Is there a gap in a chain of 3 species with biased exchange?

Each site of an infinite chain has the states |0⟩, |1⟩, |2⟩, and H = Σhᵢ, where hᵢ acts on 2 consecutive sites as P₁ + P₂ + P₃ + (1/2)P₄, with orthogonal projectors on
P₁: |01⟩ − 4|10⟩
P₂: 2|02⟩ − 3|20⟩
P₃: 2|12⟩ − 3|21⟩
P₄: the span of |11⟩, |22⟩
Bound Δ, the infimum of the positive spectrum over all finite defects and domain walls between zero-energy states.

All bounds are rounded outwards (lower ones down, upper ones up). The percentage width comes from the printed bounds, as does the percentage after “at least”, which is rounded down.

The moves conserve the counts N(1) and N(2). Up to period 3, the repeating pattern on which no term acts is 0.

Upper bounds. H maps a finite defect in such patterns only to other shapes and positions of it, and any positive level among these is at least Δ (z is the Bloch phase per step, tried at ±1). A search of hundreds of defects for low levels gave these examples:
- …000 1 000… only hops, in steps of 1. On it 17H = 17 − 4z − 4z⁻¹. At z = 1 this is 9/17.
- …000 2 000… only hops, in steps of 1. On it 13H = 13 − 6z − 6z⁻¹. At z = 1 this is 1/13.

On 3 sites, h₁+h₂ splits the strings on which it acts into connected classes:
001 010 100: [[1,−4,0], [−4,17,−4], [0,−4,16]]/17, eigenvalues 0, 13/17, 21/17
002 020 200: [[4,−6,0], [−6,13,−6], [0,−6,9]]/13, eigenvalues 0, 7/13, 19/13
011 101 110: [[19,−8,0], [−8,34,−8], [0,−8,49]]/34, characteristic polynomial (x − 1)(1156x² − 2312x + 803), eigenvalues (34 − √353)/34, 1, (34 + √353)/34
012 021 102 120 201 210: [[81,−102,−52,0,0,0], [−102,221,0,0,−102,0], [−52,0,276,−102,0,0], [0,0,−102,221,0,−102], [0,−102,0,0,166,−52], [0,0,0,−102,−52,361]]/221, eigenvalues 0, 7/13 (×2), 19/13 (×2), 2
022 202 220 (and 2 more with this spectrum): [[21,−12,0], [−12,26,−12], [0,−12,31]]/26, characteristic polynomial (x − 1)(676x² − 1352x + 363), eigenvalues (26 − √313)/26, 1, (26 + √313)/26
111 (and 1 more with this spectrum): 1

A short certificate, checked exactly, is M = {h₁,h₂} + ΣᵢΣ_P aᵢ(P) g(P) Pᵢ ≥ 0, where h = Σg(P) P:
projector | g | a₁, a₂ | g − Σa
P₁ | 1 | 0.7, 0.26 | 0.04
P₂ | 1 | 0.6, 0.36 | 0.04
P₃ | 1 | 0.48, 0.48 | 0.04
P₄ | 1/2 | 0.23, 0.23 | 0.04
The anticommutators have total weight 1 at distance 1, as in H², and farther terms commute and have products ≥ 0. So the translates of M add up to at most H² − 0.04H, and Δ ≥ 0.04.

Lower bounds. Let εₘ be the least nonzero level of m consecutive terms with open ends. Terms more than 1 apart commute, so their products are ≥ 0, and ‖h‖ ≤ 1. Squaring the block and adding its translates, as Knabe did, then gives Δ ≥ (mεₘ − 1)/(m − 1), which no length below makes positive. Gosset and Mozgunov's weights j(m + 1 − j) on the terms give (28/27)(ε₆ − 3/28) at m = 6. More flexibly, a semidefinite program makes Σᵢⱼhᵢhⱼ/(m − |i − j|) − γΣhᵢ/m + Y⊗1 − 1⊗Y ≥ 0 on the block, where Y acts on the excited states of m − 1 terms, within each class of strings that they connect. Over all translates Y cancels and only distant products are missing, so H² ≥ γH and Δ ≥ γ.
m | largest matrix | εₘ ≥ | in the class of | Gosset–Mozgunov | unknowns in Y | γ | seconds
2 | 6 | 0.3195 | 022 | none | 5 | 0.0769230 | 0.03
3 | 12 | 0.2351 | 0022 | none | – | not run | <0.01
4 | 30 | 0.1886 | 00022 | none | – | not run | 0.01
5 | 90 | 0.1601 | 000022 | 0.0188 | – | not run | 0.03
6 | 210 | 0.1413 | 0000022 | 0.0354 | – | not run | 0.1

What mattered at m = 2. Each version of that inequality is limited by a worst block state (uncertified), whose products at distance 0, 1, … add up to about the best γ, in units of its energy.
version | % of its energy in the leading parts of h | products by distance | γ
Y = 0 | P₄: 77, P₃: 15, P₂: 8 | 0.6135, −0.5687 | 0.0448
full | P₂: 100 | 1.0000, −0.9231 | 0.0769230

So 0.0769230 ≤ Δ ≤ 1/13, a width of under 0.001% of the upper bound. The level ε₆ exceeds Δ by at least 83%.